Barta's bound for the XY model on a 13-site fragment of the face-centred cubic lattice

For 13 spins 1/2, H = Σ (−SᵢˣSⱼˣ − SᵢʸSⱼʸ) over 18 bonds: 1–4, 2–4, 3–6, 3–7, 4–7, 4–8, 5–8, 5–9, 6–7, 6–10, 7–10, 7–11, 8–9, 8–12, 8–13, 9–13, 10–11, 12–13. Bound the lowest energy E with total Sᶻ = 1/2, and the step from E to the lowest energy with Sᶻ = 3/2.

Bounds are rounded outwards (lower ones down, upper ones up) unless marked “about”, and the stars' minima are rounded down. Errors and the step's range come from the printed bounds.

Every exchange element is −1/2, though the graph has odd loops, so E ≥ min Hψ/ψ for any ψ > 0 on the 1716 configurations with 6 spins down. If a counts antiparallel bonds, ψ = 1 has Hψ/ψ = −0.5a. As a is at most 14 and averages 18×2×6×7/(13×12) = 126/13, −7 ≤ E ≤ −4.846.

Take ψ = tᵃ with t = 1.11. Exchanging an antiparallel bond's spins adds −½t^(the change in a) to the diagonal energy. The worst configuration at each a:
a | configurations | down spins of the worst | Hψ/ψ
14 | 12 | {3,4,5,9,10,12} | −½(1 + 5t⁻¹ + 3t⁻² + 4t⁻³ + t⁻⁵) ≥ −5.729
13 | 76 | {3,4,6,8,9,11} | −½(t + 3 + 6t⁻¹ + t⁻² + 2t⁻³) ≥ −5.895
12 | 188 | {3,4,7,8,9,10} | −½(4t + 3 + 4t⁻¹ + t⁻²) ≥ −5.928
11 | 318 | {3,4,7,8,9,11} | −½(2t² + 5t + 2 + 2t⁻¹) ≥ −5.909
10 | 388 | {1,2,6,9,10,13} | −½(4t² + 6t) ≥ −5.795
9 | 324 | {1,2,5,6,9,10} | −½(t³ + 4t² + 4t) ≥ −5.369
8 | 220 | {1,2,3,5,6,9} | −½(2t³ + 4t² + 2t) ≥ −4.942
7 | 108 | {3,6,7,9,10,13} | −½(t⁵ + 2t² + 4t) ≥ −4.295
6 | 40 | {3,5,6,7,9,10} | −½(t⁵ + t³ + 2t² + 2t) ≥ −3.869
5 | 16 | {1,2,3,4,7,11} | −½(t⁷ + 2t² + 2t) ≥ −3.381
4 | 16 | {1,2,3,4,6,7} | −½(t⁷ + t³ + 2t²) ≥ −2.954
3 | 6 | {3,5,6,7,10,11} | −½(t⁷ + t³ + t) ≥ −2.277
2 | 4 | {1,3,6,7,10,11} | −½(t⁵ + t) ≥ −1.398
So E ≥ −5.928. Raising t worsens the row a = 11, and lowering it a = 12. Numerically, those values of a hold 28% and 26% of the true state's weight.

For comparison, a star of d bonds with Sᶻ = m has its lowest level at −Δ/4 − ½√((d+1)²/4 + (Δ² − 1)m²) if |m| ≤ (d − 1)/2, where Δ = 0 is the zz coupling. Its polarized states, at Δd/4, lie higher. H is half the sum of the stars of 1, 2, 3, 4 and 5 bonds around every site, with the minima −2/4, −½√(1.5² − 1×0.5²), −4/4, −½√(2.5² − 1×0.5²) and −6/4, so E ≥ ½(−2×0.5 − 4×0.708 − 4×1 − 1.225 − 2×1.5) = −6.0285.

The eigenvector certifies −5.35323 ≤ E ≤ −5.35322. Barta's and Rayleigh's bounds, each optimized, with parameters counted after symmetry and errors relative to that upper end:
  tᵃ (1 parameter): −5.927 (11%) and −5.194 (3.0%)
  a factor per bond and site (10 parameters): −5.573 (4.1%) and −5.244 (2.0%)
  + pairs at distance 2 (16 parameters): −5.416 (1.2%) and −5.3484 (0.090%)
  + all pairs (19 parameters): −5.414 (1.1%) and −5.3484 (0.090%)
Rayleigh's best t is about 1.228, and at its unrounded value Barta's bound is about −6.7.

With 5 spins down, such functions give [−5.312, −5.2141]. So by them alone the step lies between −5.312 + 5.3484 = 0.0364 and −5.2141 + 5.414 = 0.1999. That sector's eigenvector certifies [−5.21555, −5.21554], and the two eigenvectors narrow the difference to [0.13767, 0.13769].